Which solvable potential comes closest to a donor with a Gaussian central cell in two dimensions?

In the continuum in two dimensions, H = −½∇² + V(r) in atomic units, with V(r) = −1/r − 2e^(−r²). With n radial nodes, bound the levels (n = 0, |m| = 1), (n = 1, m = 0), (n = 0, |m| = 2) and (n = 1, |m| = 1) by pointwise comparison with solvable potentials. Errors, in brackets, are relative to the binding energy.

Bounds are rounded outwards (lower ones down, upper ones up). Errors and the gap come from the printed numbers.

Let U be V plus the centrifugal term. If U − W ≥ c everywhere, min–max puts each level above c plus W's level, and U − W ≤ c puts it below. Each c is proved in interval arithmetic, for rounded parameters. Only some of the forms tried are listed. On each side the last is the best, leaving aside any that barely improves on a simpler one. Errors are measured from the middle of the node count's interval.

For n = 0, |m| = 1, U = −1/r − 2e^(−r²) + 0.375/r², and a validated node count gives −0.4926 < E < −0.4925.
- The Pöschl–Teller form, W = ½[α²s(s − 1)/sinh²(αr) − α²b(b + 1) sech²(αr)], has the level ½[−α²(b − s − 2n)²] if b > s + 2n. With α = 1.1, s = 1.31 and b = 1.9: W = 0.2456905/sinh²(1.1r) − 3.33355 sech²(1.1r) and U − W ≥ −0.3013, tightest at r ≈ 1.0. Adding ½[−(1.1·0.59)²] ≈ −0.2106 gives E ≥ −0.512 (3.9%).
- Pöschl–Teller, with α = 0.98, s = 1.5 and b = 2.35: W = 0.36015/sinh²(0.98r) − 3.7803745 sech²(0.98r) and U − W ≤ 0.0011, tightest at r ≈ 1.0 and ∞. Adding ½[−(0.98·0.85)²] ≈ −0.3469 gives E ≤ −0.345 (30%).
- The Kratzer form, W = ½[s(s − 1)/r² − b/r], has the level ½[−b²/(2n + 2s)²]. With s = 1.82 and b = 5.97: W = 0.7462/r² − 2.985/r and U − W ≤ 0.9482, tightest at r ≈ 0.43 and 1.5. Adding ½[−(5.97/3.64)²] ≈ −1.3450 gives E ≤ −0.396 (20%).
- The Eckart form, W = ½[s(s − 1)α²/sinh²(αr) − bα coth(αr)], has the level ½[−b²/(2n + 2s)² − α²(n + s)²] if b > 2α(n + s)². With α = 0.51, s = 1.97 and b = 7.57: W = 0.248512545/sinh²(0.51r) − 1.93035 coth(0.51r) and U − W ≤ 1.9364, tightest at r ≈ 0.50, 1.5 and ∞. Adding ½[−(7.57/3.94)² − 1.0047²] ≈ −2.3504 gives E ≤ −0.414 (16%).
The gap is 20%. This is how far the two best curves lie from U:
r | 0.4 | 0.78 | 1.4 | 2.3 | 3.7
probability inside r | 2% | 15% | 51% | 84% | 98%
Pöschl–Teller, below | 0.014 | 0.007 | 0.007 | 0.005 | 0.062
Eckart, above | 0.093 | 0.075 | 0.005 | 0.088 | 0.182

For n = 1, m = 0, U = −1/r − 2e^(−r²) − 0.125/r², and a validated node count gives −0.3152 < E < −0.3151.
- Eckart, with α = 0.32, s = 0.5 and b = 4.54: W = −0.0128/sinh²(0.32r) − 0.7264 coth(0.32r) and U − W ≥ 0.5842, tightest at r ≈ 0.86 and 5.1. Adding ½[−(4.54/3)² − 0.48²] ≈ −1.2603 gives E ≥ −0.677 (115%).
- Coulomb, with s = 0.5 and b = 2: W = −0.125/r² − 1/r and U − W ≤ 0, tightest at r = ∞. Adding ½[−(2/3)²] ≈ −0.2222 gives E ≤ −0.222 (30%).

For n = 0, |m| = 2, U = −1/r − 2e^(−r²) + 1.875/r², and a validated node count gives −0.08180 < E < −0.08179.
- Kratzer, with s = 1.85 and b = 1.27: W = 0.78625/r² − 0.635/r and U − W ≥ −0.0306, tightest at r ≈ 6.0. Adding ½[−(1.27/3.7)²] ≈ −0.05891 gives E ≥ −0.0896 (9.5%).
- Pöschl–Teller, with α = 0.14, s = 1.36 and b = 3.06: W = 0.00479808/sinh²(0.14r) − 0.12175128 sech²(0.14r) and U − W ≥ −0.05646, tightest at r ≈ 1.2, 4.3 and 9.6. Adding ½[−(0.14·1.7)²] ≈ −0.02832 gives E ≥ −0.0848 (3.7%).
- The oscillator form, W = ½[s(s − 1)/r² + b²r²], has the level ½[b(4n + 2s + 1)]. With s = 2.5 and b = 0.0368: W = 1.875/r² + 0.00067712r² and U − W ≤ −0.16595, tightest at r ≈ 9.0. Adding ½[0.0368·6] ≈ 0.11040 gives E ≤ −0.0555 (32%).
- Pöschl–Teller, with α = 0.11, s = 2.5 and b = 5.74: W = 0.0226875/sinh²(0.11r) − 0.23405998 sech²(0.11r) and U − W ≤ 0.00006, tightest at r ≈ 7.2 and ∞. Adding ½[−(0.11·3.24)²] ≈ −0.06351 gives E ≤ −0.0634 (22%).
- Coulomb, with s = 2.5 and b = 2: W = 1.875/r² − 1/r and U − W ≤ 0, tightest at r = ∞. Adding ½[−(2/5)²] ≈ −0.08000 gives E ≤ −0.0800 (2.2%).

For n = 1, |m| = 1, U = −1/r − 2e^(−r²) + 0.375/r², and a validated node count gives −0.1103 < E < −0.1102.
- Pöschl–Teller, with α = 0.56, s = 0.98 and b = 3.16: W = −0.00307328/sinh²(0.56r) − 2.06123008 sech²(0.56r) and U − W ≥ −0.1547, tightest at r ≈ 0.58 and 5.0. Adding ½[−(0.56·0.18)²] ≈ −0.0051 gives E ≥ −0.160 (45%).
- Eckart, with α = 0.28, s = 1.5 and b = 4.41: W = 0.0294/sinh²(0.28r) − 0.6174 coth(0.28r) and U − W ≥ 0.501, tightest at r ≈ 5.8. Adding ½[−(4.41/5)² − 0.7²] ≈ −0.6340 gives E ≥ −0.133 (21%).
- Coulomb, with s = 1.5 and b = 2: W = 0.375/r² − 1/r and U − W ≤ 0, tightest at r = ∞. Adding ½[−(2/5)²] ≈ −0.0800 gives E ≤ −0.080 (27%).

By these comparisons, the step from (n = 0, |m| = 1) up to (n = 1, m = 0) is between −0.27 and 0.29, which leaves their order open.